The ground-state spin of Mn₇Cr₂ as a heptagonal bipyramid

Sites 1…7 are Mn²⁺ (s = 5/2); sites 8, 9 are Cr³⁺ (s = 3/2). H = Σ J Sᵢ·Sⱼ over 21 bonds (model values, cm⁻¹):
J = 12 on 1–8, 1–9, 2–8, 2–9, 3–8, 3–9, 4–8, 4–9, 5–8, 5–9, 6–8, 6–9, 7–8, 7–9
J = 3 on 1–2, 1–7, 2–3, 3–4, 4–5, 5–6, 6–7
Without diagonalizing, which total spin from 1/2 to 41/2 has the least energy E(S)? M is the total Sᶻ.

Bounds are rounded outwards (lower ones down, upper ones up). Differences and the percentage come from the printed bounds.

Lieb–Mattis fails on the loop 1–2–8–1, with its 3 antiferromagnetic bonds. A best collinear state turns 8, 9 down and frustrates 1–2, 1–7, 2–3, 3–4, 4–5, 5–6, 6–7, for an energy −761.25 + 2×131.25 = −498.75 and |M| = 29/2.

S(A) sums the spins on the sites A, and a ⊗ b → c gives the sizes of two spins and of their sum. In a coupled state Sᵢ acts as gᵢS(A) (projection theorem), with g = 1 at first. Joining A to B adds the energy K times the product S(A)·S(B), where K = Σ J gᵢgⱼ over the bonds between them:
  Align S(1…7) to 35/2: g = 1/7, inner bonds 7×3×6.25 = 131.25.
  Align S(8,9) to 3: g = 1/2.
  S(1…7) with S(8,9), 35/2 ⊗ 3 → 29/2: product (224.75 − 323.75 − 12)/2 = −55.5, K = 14×12×(1/7)×(1/2) = 12, energy −666.
So min E ≤ 131.25 − 666 = −534.75, with S = 29/2. DMRG finds nothing lower, which leaves E(29/2) ≤ −534.75. Any sector with a lower bound above that is out.

Split H − (33894/173)M into solvable pieces and their symmetry images, whose minima add up to a lower bound. M′ is a piece's own M:
  (495/173) S₁·S₂ − (2475/173)M′ is least at 5/2 ⊗ 5/2 → 4: (495/173)×(5/4) − (2475/173)×4 = −37125/692; likewise S₁·S₇, S₂·S₃, S₃·S₄, S₄·S₅, S₅·S₆ and S₆·S₇
  (6/173) S(1,2,8)² − (54/173)M′ is least at spin 7/2: (6/173)×(63/4) − (54/173)×(7/2) = −189/346 [14 images]
  (342/173) S(8,9)·S(1…6) − (4788/173)M′ is least at 3 ⊗ 15 → 13: (342/173)×(−35) − (4788/173)×13 = −74214/173 [7 images]
Bonds in several pieces get their full J: 495/173 + 2×12/173 = 3 on 1–2; 6×342/173 + 2×12/173 = 12 on 1–8 (and bonds equivalent by symmetry). The pieces' fields total 6×4788/173 + 2×2475/173 + 4×54/173 = 33894/173 on 1…7; 7×4788/173 + 7×54/173 = 33894/173 on 8, 9. Subtract the squares' s(s+1) terms, 1785/173. The sum is −7×37125/692 − 14×189/346 − 7×74214/173 − 1785/173 = −2350299/692, so at M = S, E(S) ≥ −2350299/692 + (33894/173)S. That reaches −534.75 at S ≈ 14.61, and excludes S ≥ 31/2.

A moment bound minimizes ⟨H⟩ requiring only ⟨O†O⟩ ≥ 0 for spin polynomials O of a given degree (at degree 3, scalars and vectors on connected sites), and that S² acts as S(S+1) in the moments used. Optimality adds two facts about a sector's lowest state: ⟨[H, Sᵢ·Sⱼ×Sₖ]⟩ = 0, and ⟨[O, [H, O]]⟩ ≥ 0 for O = Σ c Sᵢ·Sⱼ. Certified bounds on E(S) (costs are for S = 29/2), with a dash where one wasn't run:
S | multiplets | degree 1 (5 moments, <0.1 s) ≥ | degree 2 (54, <0.1 s) ≥ | + optimality (54, <0.1 s) ≥ | + degree 3 (348, 0.9 s) ≥ | trial ≤
1/2 | 14,440 | −367.51 | – | – | – | –
3/2 | 27,264 | −408.06 | – | – | – | –
5/2 | 37,141 | −445.02 | – | – | – | –
7/2 | 43,240 | −479.91 | – | – | – | –
9/2 | 45,340 | −512.99 | – | – | – | –
11/2 | 43,800 | −544.37 | −417.74 | – | – | –
13/2 | 39,424 | −574.06 | −437.45 | – | – | –
15/2 | 33,256 | −602.09 | −455.46 | – | – | –
17/2 | 26,361 | −628.48 | −471.78 | – | – | –
19/2 | 19,648 | −653.22 | −486.43 | – | – | –
21/2 | 13,756 | −676.32 | −499.41 | – | – | –
23/2 | 9024 | −697.79 | −510.72 | – | – | –
25/2 | 5524 | −717.62 | −520.38 | – | – | –
27/2 | 3136 | −735.81 | −528.39 | −528.27 | −527.60 | −527.26
29/2 | 1637 | −752.38 | −534.76 | −534.76 | −534.76 | −534.75
31/2 | 776 | −767.31 | −348.76 | −348.76 | −348.76 | −348.74
The spins not listed are already excluded.

Degree 1 removes S = 1/2 to 9/2; degree 2 removes S = 11/2 to 27/2. E(29/2) is enclosed to 0.01 cm⁻¹ (0.0019% of 534.75). So the ground state has S = 29/2, as the collinear state suggests. The lowest level of another spin lies between −527.6 + 534.75 = 7.15 and −527.26 + 534.76 = 7.5 cm⁻¹ higher.

Uncertified mean ⟨Sᶻᵢ⟩ at M = S = 29/2 in the last relaxation (trial state in brackets): 2.47 (2.47) on {1…7}, −1.40 (−1.40) on {8,9}. Over all sites they add up to M, apart from rounding.